Ising model on the breathing pyrochlore lattice: how to share the energy among clusters

The infinite breathing pyrochlore lattice has sites (0,0,0), (2,2,0), (2,0,2), (0,2,2), repeated with periods (5,5,0), (5,0,5) and (0,5,5), with metric R² = x² + y² + z². Each site has a spin σ = ±1, and H = Σ J σᵢσⱼ − Σ h σᵢ, counting each pair once, with couplings labelled by symmetry class.

class | R² | example | pairs per site
1 | 8 | (0,0,0) to (2,2,0) | 3/2
2 | 18 | (−3,−3,0) to (0,0,0) | 3/2

Bound the ground-state energy per site, E₀, for (J₁, J₂, h) = (5, −2, 6), (6, 1, 9) and (10, 5, 9).

With spatial averages M = ⟨σ⟩ and C = ⟨σᵢσⱼ⟩, the energy per site is E = (3/2)J₁C₁ + (3/2)J₂C₂ − hM. If a cluster's energy ε averages to E over its symmetry images, then E₀ ≥ min ε. Equal shares divide each coefficient by the number of such terms in the cluster. Optimized shares, from a linear program, move weight between terms that are congruent under the lattice's symmetries. Consistent marginals also allow differences of congruent products that are not in H, which average to zero too. Every bound is checked exactly on all states. The clusters need not be nested, and a site's letter also stands for its value.

sites | cluster | terms in M, C₁, C₂ | states up to symmetry
6 | a (−3,0,−3), b (−5,2,−3), c (0,0,0), d (−5,5,0), e (0,2,2), f (−3,5,2) | 6, 3, 3 | 16
7 | a (0,−3,−3), b (−3,0,−3), c (−3,−3,0), d (0,0,0), e (2,2,0), f (2,0,2), g (0,2,2) | 7, 6, 6 | 40
8 | a (0,−3,−3), b (−3,0,−3), c (5,2,−3), d (2,5,−3), e (−3,−3,0), f (0,0,0), g (2,2,0), k (5,5,0) | 8, 1, 12 | 88
12 | a (2,−3,−5), b (5,0,−5), c (2,−5,−3), d (0,−3,−3), e (7,0,−3), f (5,2,−3), g (5,−5,0), k (7,−3,0), l (0,0,0), m (2,2,0), o (5,−3,2), p (2,0,2) | 12, 12, 6 | 218

The 7-site cluster can be checked by hand. The table below lists its states up to symmetry, with their sums of the terms in M, C₁, C₂, and their energies.
For (5, −2, 6), equal shares for (M, C₁, C₂) are (−6/7, 5/4, −1/2), which gives ε₁ ≥ −113/14. Adding −(9/14)(e + f + g) + (9/14)(a + b + c), which averages to 0, gives ε₁′ ≥ −6.
For (6, 1, 9), equal shares are (−9/7, 3/2, 1/4), which gives ε₂ ≥ −48/7. Adding −(3/14)(e + f + g) − (3/14)d + (2/7)(a + b + c) − (1/4)(ad + bd + cd) + (1/4)(ab + ac + bc), which averages to 0, gives ε₂′ ≥ −9/2.
For (10, 5, 9), equal shares are (−9/7, 5/2, 5/4), which gives ε₃ ≥ −62/7. Adding (2/7)(e + f + g) − (27/28)d + (1/28)(a + b + c), which averages to 0, gives ε₃′ ≥ −15/2.

abcdefg | sums of its terms | 28ε₁ | 14ε₁′ | 28ε₂ | 2ε₂′ | 28ε₃ | 2ε₃′
+++++++ | 7, 6, 6 | −42 | −21 | 42 | 3 | 378 | 27
++++++− | 5, 0, 6 | −204 | −84 | −138 | −9 | 30 | 1
+++++−− | 3, −2, 6 | −226 | −77 | −150 | −9 | −38 | −5
++++−−− | 1, 0, 6 | −108 | 0 | 6 | 3 | 174 | 9
+++−+++ | 5, 0, 0 | −120 | −60 | −180 | −9 | −180 | −9
+++−++− | 3, −2, 0 | −142 | −53 | −192 | −9 | −248 | −15
+++−+−− | 1, 0, 0 | −24 | 24 | −36 | 3 | −36 | −1
+++−−−− | −1, 6, 0 | 234 | 171 | 288 | 27 | 456 | 33
++−++++ | 5, 6, 0 | 90 | 27 | 72 | 3 | 240 | 17
++−+++− | 3, 0, 0 | −72 | −36 | −108 | −9 | −108 | −9
++−++−− | 1, −2, 0 | −94 | −29 | −120 | −9 | −176 | −15
++−+−++ | 3, 0, 0 | −72 | −36 | −108 | −9 | −108 | −9
++−+−+− | 1, −2, 0 | −94 | −29 | −120 | −9 | −176 | −15
++−+−−− | −1, 0, 0 | 24 | 48 | 36 | 3 | 36 | −1
++−−+++ | 3, 0, −2 | −44 | −40 | −122 | −9 | −178 | −9
++−−++− | 1, −2, −2 | −66 | −33 | −134 | −9 | −246 | −15
++−−+−− | −1, 0, −2 | 52 | 44 | 22 | 3 | −34 | −1
++−−−++ | 1, −2, −2 | −66 | −33 | −134 | −9 | −246 | −15
++−−−+− | −1, 0, −2 | 52 | 44 | 22 | 3 | −34 | −1
++−−−−− | −3, 6, −2 | 310 | 191 | 346 | 27 | 458 | 33
+−−++++ | 3, 6, −2 | 166 | 47 | 130 | 7 | 242 | 17
+−−+++− | 1, 0, −2 | 4 | −16 | −50 | −5 | −106 | −9
+−−++−+ | 1, 0, −2 | 4 | −16 | −50 | −5 | −106 | −9
+−−++−− | −1, −2, −2 | −18 | −9 | −62 | −5 | −174 | −15
+−−+−−+ | −1, −2, −2 | −18 | −9 | −62 | −5 | −174 | −15
+−−+−−− | −3, 0, −2 | 100 | 68 | 94 | 7 | 38 | −1
+−−−+++ | 1, 0, 0 | −24 | −48 | −36 | −5 | −36 | 1
+−−−++− | −1, −2, 0 | −46 | −41 | −48 | −5 | −104 | −5
+−−−+−+ | −1, −2, 0 | −46 | −41 | −48 | −5 | −104 | −5
+−−−+−− | −3, 0, 0 | 72 | 36 | 108 | 7 | 108 | 9
+−−−−−+ | −3, 0, 0 | 72 | 36 | 108 | 7 | 108 | 9
+−−−−−− | −5, 6, 0 | 330 | 183 | 432 | 31 | 600 | 43
−−−++++ | 1, 6, 0 | 186 | 39 | 216 | 15 | 384 | 27
−−−+++− | −1, 0, 0 | 24 | −24 | 36 | 3 | 36 | 1
−−−++−− | −3, −2, 0 | 2 | −17 | 24 | 3 | −32 | −5
−−−+−−− | −5, 0, 0 | 120 | 60 | 180 | 15 | 180 | 9
−−−−+++ | −1, 0, 6 | −60 | −84 | 78 | 3 | 246 | 21
−−−−++− | −3, −2, 6 | −82 | −77 | 66 | 3 | 178 | 15
−−−−+−− | −5, 0, 6 | 36 | 0 | 222 | 15 | 390 | 29
−−−−−−− | −7, 6, 6 | 294 | 147 | 546 | 39 | 882 | 63

For (5, −2, 6), take σ = −1 only at (0,−3,−3), (−3,0,−3), (−3,−3,0), (0,0,0), with periods (10,0,0), (0,10,0), (0,0,10) (16-site cell). Its moments (M, C₁, C₂) are (1/2, 0, 1), so E₀ ≤ −6. The table gives a lowest state of each cluster under equal shares, and its lower bounds. Gaps, in brackets, are relative to the ordering energy (a uniformly random configuration’s energy minus this one’s), 6. Consistent marginals gain nothing over optimized shares on these clusters. An entry “same” repeats the bound to its left.

sites | lowest state | equal | optimized
6 | +−++−− | −17/2 (42%) | same
7 | +++++−− | −113/14 (35%) | −6
8 | ++++++−+ | −27/2 (125%) | −21/2 (75%)
12 | +++−−++−−+++ | −15/2 (25%) | same

So E₀ = −6. On 7 sites equal shares pick +++++−−, which, averaged over the cluster's symmetries, gives ⟨a⟩ = 1 but ⟨e⟩ = −1/3, although these are congruent.

For (6, 1, 9), take σ = −1 only where x − z ≡ 3 mod 5 (4-site cell). Its moments are (1/2, 0, 0), so E₀ ≤ −9/2. Gaps, in brackets, are relative to the ordering energy, 9/2. Consistent marginals gain nothing over optimized shares on these clusters.

sites | lowest state | equal | optimized
6 | +−−++− | −21/2 (133%) | same
7 | +++−++− | −48/7 (52%) | −9/2
8 | ++++++−+ | −15 (233%) | −19/2 (111%)
12 | +++−+−+−+++− | −13/2 (44%) | same

So E₀ = −9/2. On 7 sites equal shares pick +++−++−, which gives ⟨ab⟩ = 1 but ⟨ad⟩ = −1.

For (10, 5, 9), take σ = −1 only where z ≡ 2 mod 5 (4-site cell). Its moments are (0, −1/3, −1/3), so E₀ ≤ −15/2. Gaps, in brackets, are relative to the ordering energy, 15/2. Consistent marginals gain nothing over optimized shares on these clusters.

sites | lowest state | equal | optimized
6 | +−−++− | −45/2 (200%) | same
7 | +++−++− | −62/7 (18%) | −15/2
8 | +++++−+− | −39/2 (160%) | −35/2 (133%)
12 | +−+−++−−+−+− | −25/2 (67%) | same

So E₀ = −15/2. On 7 sites equal shares pick +++−++−, which gives ⟨d⟩ = −1 but ⟨e⟩ = 1/3.

The linear programs for the two largest clusters took 0.07 s on 8 sites and 0.08 s on 12 sites.